Weighted cluster bounds for the attractive Hubbard model on the square lattice of coupled ladders at n = 1

Spin-½ electrons move on an infinite two-dimensional lattice with sites A and B in each cell. Each cell's bonds, with the far end's cell offset in brackets, are of three types:
  α (in ladders): A–B, with t = 1
  β (in ladders): A–A(0,1), B–B(0,1), with t = 1
  γ (between ladders): B–A(1,0), with t = 0.5
Each site has four bonds.

  H = −Σ_bonds t T_ij + Σ_sites (U/2) q_i²,

with T_ij = Σ_σ (c†_iσ c_jσ + h.c.) and q_i = n_i − 1. Here U = −2. There is n = 1 electron per site, and e is the ground-state energy per site. How well do clusters of 2 to 8 sites, and stars, bound e from below?

Bounds are rounded outwards (lower ones down, upper ones up), and levels are rounded down unless marked “about”. Unless stated otherwise, gaps and percentages come from the printed numbers.

Single bonds. Sharing each site's terms equally among its bonds writes H as a sum of two-site operators h.
  α, 1 per cell: h = −T_12 − 0.25(q_1² + q_2²). With N = 0 to 4 electrons the lowest levels are −0.5, −1.25, −0.25 − 0.25√65 ≥ −2.2656, −1.25 and −0.5.
  β, 2 per cell: the same h as α.
  γ, 1 per cell: h = −0.5 T_12 − 0.25(q_1² + q_2²). The levels are −0.5, −0.75, −0.25 − 0.25√17 ≥ −1.2808, −0.75 and −0.5.
The minima add, so e ≥ [−2.2656 + 2 × (−2.2656) − 1.2808]/2 = −4.0388.

Stars. Give each site its own terms and half of each of its bonds. Its neighbours then enter through a single orbital 2, with hopping ½√(Σt²).
  Σt² = 3 × 1² + 0.5², so h = −√0.8125 T_12 − q_1², with lowest levels −1, −0.5 − 0.25√17 ≥ −1.5308, −0.5 − 0.5√14 ≥ −2.3709, −0.5 − 0.25√17 ≥ −1.5308 and −1 for N = 0 to 4.
So e ≥ 2 × (−2.3709)/2 = −2.3709.

Upper bounds come from trial states. Uncorrelated sites, filled at random so as to minimize just the on-site terms, have energy −1. A BCS state (on-site pair amplitudes up to 0.19) gives e ≤ −1.9955. Separate strips holding 7/8 of the bonds, in matrix-product states of bond dimension 120, give e ≤ −1.9547. A gap is the distance from a lower bound to −1.9955, relative to the energy −1 + 1.9955 = 0.9955 gained over the uncorrelated sites.

Anderson's clusters. Averaging a ground state over the lattice's symmetries keeps its energy and gives equivalent terms equal means. All sites are equivalent. So if a cluster operator h has the same total coefficient, for each type of term, as one cell of H, then 2e = ⟨h⟩, which is at least the lowest level λ of h over all sectors of particle number and Sᶻ. Particle–hole symmetry makes a chemical potential unnecessary. A cluster's means refer to the lowest state of h, or to a mixture if there are several. Several clusters (I, II, …) may share h, and then their λ add. In equal sharing, each of them counts once for every symmetric copy that it has per cell. The table gives the lower bound on e when each total is shared equally, and when the shares are optimized. Sites are named by position, so B10 is site B of cell (1,0).
row | sites | shape | bonds | largest sector | equal weights | optimized | gap | seconds
(a) | A00 B00 A01; B00 B01 A10 | path; path | 1α 1β; 1β 1γ | 9 | −3.1603 | −3.0473 | 106% | 0.1
(b) | A00 B00 B01 A10 | star | 1α 1β 1γ | 36 | −3.0124 | −2.8443 | 85% | 0.1
(c) | A00 B00 A01 B01 A10 | 4-ring, one dangling site | 2α 2β 1γ | 100 | −2.7493 | −2.6689 | 68% | 0.2
(d) | B00 A01 B01 B02 A11 | star | 1α 2β 1γ | 100 | −2.5474 | −2.3709 | 38% | 0.2
(e) | A00 B00 A01 B01 A10 A11 | two 4-rings | 2α 3β 2γ | 400 | −2.5779 | −2.5702 | 58% | 0.3
(f) | A00 B00 A01 B01 B02 A11 | 4-ring, two dangling sites | 2α 3β 1γ | 400 | −2.5086 | −2.3431 | 35% | 0.7
(g) | A00 B00 A01 B01 A02 B02 A11 | two 4-rings, one dangling site | 3α 4β 1γ | 1225 | −2.5111 | −2.3335 | 34% | 1
(h) | A00 B00 A01 B01 A02 B02 A10 A11 | three 4-rings | 3α 5β 2γ | 4900 | −2.4499 | −2.2919 | 30% | 32
(i) | B01 A10 B10 A11 B11 A12 B12 A21 | two 4-rings, two dangling sites | 3α 4β 2γ | 4900 | −2.4868 | −2.3259 | 33% | 5
With equal weights (e) and (g) each lose to some smaller cluster. Optimized, (d) with 5 sites beats every equal-weight row. At equal size, optimized (d) beats (c) and (f) beats (e) despite having fewer bonds.

Number the sites as listed, from 1. Row (a) has bonds α 12, β 13 in I and β 12, γ 13 in II. Its optimized weights round to
  h on I = −T_12 − 1.33 T_13 − 1.19 q_1² + 0.06 q_2² − 0.2 q_3².
  h on II = −0.67 T_12 − 0.5 T_13 − 0.6 q_1² − 0.1 q_2² + 0.03 q_3².
With 0, 1, 2, … electrons the lowest levels are about −1.33, −2.44, −4.056, −4.056, −4.056, −2.44, −1.33 on I; −0.67, −1.23, −2.039, −2.039, −2.039, −1.23, −0.67 on II. The proved minima give e ≥ [−4.0559 − 2.0390]/2 ≥ −3.0475. A separate certificate, not shown, has less rounded coefficients, and its own minima over all particle numbers give −3.0473.

Row (d) has bonds α 23, β 13 34, γ 35. Its optimized weights round to
  h = −T_23 − 2(T_13 + T_34)/2 − 0.5 T_35 − 2 q_3².
The levels are about −2.00, −3.06, −4.742, −4.742, −4.742, −4.742, −4.742, −4.742, −4.742, −3.06, −2.00. The proved minimum gives e ≥ −4.7417/2 ≥ −2.3709.

Row (f) has bonds α 12 34, β 13 24 45, γ 46. Its optimized weights round to
  h = −0.22 T_12 − 0.78 T_34 − 0.21 T_13 − T_24 − 0.79 T_45 − 0.5 T_46 − 0.19 q_1² − 0.04 q_2² − 1.68 q_4² − 0.1 q_5² + 0.01 q_6².
The levels are about −2.00, −2.96, −4.43, −4.52, −4.687, −4.685, −4.687, −4.685, −4.687, −4.52, −4.43, −2.96, −2.00. The proved minimum gives e ≥ −4.6866/2 = −2.3433. A separate certificate with less rounded coefficients gives −2.3431.

Row (i) has bonds α 23 45 67, β 24 35 46 57, γ 14 58. In its certificate, h is the sum over rows of the coefficient times the average of the operators.
operators | equal share | mean at equal shares (uncertified) | optimized coefficient, rounded
T_ij on α bonds, total −1:
  T_23, T_67 | 2/3 | 1.08 | −0.23
  T_45 | 1/3 | 0.07 | −0.77
q_i², total −2:
  q_1², q_8² | 1/4 | 0.88 | −0.01
  q_2², q_3², q_6², q_7² | 1/2 | 0.59 | −0.51
  q_4², q_5² | 1/4 | 0.56 | −1.48
The terms that leave no choice add −2(T_24 + T_35 + T_46 + T_57)/4 − 0.5(T_14 + T_58)/2.
The levels are about −2.00, −2.76, −3.86, −4.12, −4.47, −4.51, −4.629, −4.637, −4.652, −4.637, −4.629, −4.51, −4.47, −4.12, −3.86, −2.76, −2.00. The proved minimum gives e ≥ −4.6518/2 = −2.3259. Equal weights let ⟨T_23⟩ exceed ⟨T_45⟩ by 1.01, and the optimum brings both to about 0.79.

Reweighting (i) gains 0.1609, or 33% of its gap at equal weights. By the unrounded bounds of separate runs, reweighting only T_ij gives 51% of that gain and only q_i² gives 28%.

The gap 0.3304 of (i) splits among the terms of H by the difference of their uncertified means:
term | coefficient per site | mean in the bound | in the best trial state | part of the gap
T_ij on α bonds | −0.5 | 0.78648 | 0.71045 | 0.038
T_ij on β bonds | −1 | 1.14481 | 0.97233 | 0.172
T_ij on γ bonds | −0.25 | 0.73752 | 0.37056 | 0.092
q_i² | −1 | 0.60343 | 0.57532 | 0.028

Result: −2.2919 ≤ e ≤ −1.9955, a gap of 30%. The lower bound comes from row (h), by a separate certificate that is not shown.